Zero-point energy of ¹²¹Sb³²S⁺ from local energies

The ¹Σ⁺ state of ¹²¹Sb³²S⁺, not rotating, is modelled in cm⁻¹ on the whole line by

H = −1.707 d²/dx² + V, V = 41250y² + 1300y³ + 800y⁴, y = 1 − e⁻ˣ < 1.

Here x = 1.6(r − 2.172) for a bond length r in Å, and the reduced mass 25.286 u gives the kinetic coefficient K = 1.707. V was fitted to CCSD(T)/def2-TZVPP energies from 1.95 to 2.44 Å (rms error 3 cm⁻¹ about its unrounded minimum) and made to keep a single well outside that range; the rounded numbers define H.

Enclose the lowest eigenvalue E₀, and test the spectroscopic formulas for ¹²¹Sb³²S⁺ against it. All claims are about this model, not about experiment.

Bounds, including any figure marked "at least", are rounded outwards (lower ones down, upper ones up). Slacks and percentages come from the printed numbers.

Expanding, V = 41250(x² − 0.9685x³ + 0.5555x⁴ + …). Perturbation theory then gives levels Y₀₀ + ωₑ(v + ½) − ωₑxₑ(v + ½)², with ωₑ = 2√(1.707·41250) = 530.7117862, ωₑxₑ = 1.5798261 and Dunham's constant Y₀₀ = 0.0053191.

A Morse curve D(y − η)² has levels (2v + 1)√(KD)(1 − η) − K(v + ½)². With D = 40721.8 and η = 0, V minus that curve is about 528.2y² + 1300y³ + 800y⁴, which is at least 0 (lowest at y = 0.000). So

E₀ ≥ √(1.707·40721.8) − 1.707/4 ≥ 263.22.

For A = d/dx + W(y), H = K A†A + U with U = V − KW² + K(1 − y)dW/dy, so E₀ ≥ min U. A linear W repeats the Morse comparison. A term wy² in W would cancel the 1300y³ at w ≈ 2.45, and keeps U bounded below for |w| < √(800/1.707) = 21.6. Take

W = −0.48425 + 155.453y + 2.45y²,
U ≈ 264.958 + 0.005514y − 5.053y² − 0.2555y³ + 789.8y⁴.

U has minima 264.9496 at y = −0.057 and 264.9502 at y = 0.056, so E₀ ≥ 264.949. That removes 99% of the Morse bound's slack. It is still 0.017 under the best upper bound below, 264.9662095. In an uncertified grid solution the discarded K⟨A†A⟩ accounts for under 10⁻⁵ cm⁻¹, and the rest is the mean of U above the bound.

From above, take φ = exp(−155.02x − 155.5e⁻ˣ). Integrating by parts, 311⟨yⁿ⁺¹⟩ = (0.96 − n)⟨yⁿ⟩ + n⟨yⁿ⁻¹⟩, so ⟨y⟩ = 0.003087, ⟨y²⟩ = 0.00321503707, ⟨y³⟩ = 9.0997×10⁻⁶ and ⟨y⁴⟩ = 3.0954×10⁻⁵. The kinetic energy is 1.707·155.02/2, and

E₀ ≤ ⟨H⟩ ≈ 132.309570 + 132.620279 + 0.011830 + 0.024763, at most 264.96645.

The local energy Hφ/φ ≈ 265.045 − 10.62y − 25.69y² + 1300y³ + 800y⁴ has variance σ² = 0.35026. Also V ≥ 40700y², which puts E₁ above 786.9. Temple's inequality, E₀ ≥ ⟨H⟩ − σ²/(E₁ − ⟨H⟩), then lowers ⟨H⟩ by 0.35026/(786.9 − 264.96645) ≈ 0.000671, to E₀ ≥ 264.96577.

Now multiply φ by a polynomial F(y). Any positive ψ gives Barta's bound E₀ ≥ min Hψ/ψ, which is the factorization with W = −ψ′/ψ; a linear program chooses F for it. Temple's bound uses the F of lowest energy (Ritz's). Each slack is the distance below 264.9662095, relative to the anharmonic shift |E₀ − ωₑ/2| = 0.390.

degree ≤ | Barta | slack | Temple | slack | Ritz (upper) | time
0 | −348.80 | 157000% | 264.96577 | 0.11% | 264.96645 | 200 ms
2 | 263.81 | 296% | 264.96580 | 0.11% | 264.96642 | 400 ms
4 | 264.923 | 11% | 264.9662091 | 0.00010% | 264.9662096 | 500 ms
6 | 264.9650 | 0.31% | 264.9662094 | 2.6×10⁻⁵% | 264.9662095 | 800 ms
8 | 264.966196 | 0.0035% | 264.9662094 | 2.6×10⁻⁵% | 264.9662095 | 2.6 s

Barta's certificate for degree ≤ 6 is F = 1 + 0.0043095y + 0.023556y² − 0.7981y³ − 0.981y⁴ − 0.697y⁵ + 1.45y⁶. Its local energy dips to 264.96506 at y = −0.111, 264.96505 at y = −0.008 and 264.96504 at y = 0.088, while φ has an rms width of 0.057 in y. Sturm's theorem shows that neither F nor (H − 264.965)(Fφ)/φ has a root with y ≤ 1.

Barta's bound passes Temple's for φ alone at degree 8. For ¹²¹Sb³²S⁺ the best enclosure is 264.9662094 ≤ E₀ ≤ 264.9662095 cm⁻¹. Hence ωₑ/2 = 265.356 is too high by at least 0.38, ωₑ/2 − ωₑxₑ/4 = 264.96094 is too low by at least 0.0052 and ωₑ/2 − ωₑxₑ/4 + Y₀₀ = 264.9662557 is too high by at least 4.6×10⁻⁵.

Gaps and ratios use the printed bounds unless stated. Intermediate decimals and uncertified values are each rounded from full precision. The final lower bound is the table's at degree 6, and the worked certificates are lower rungs.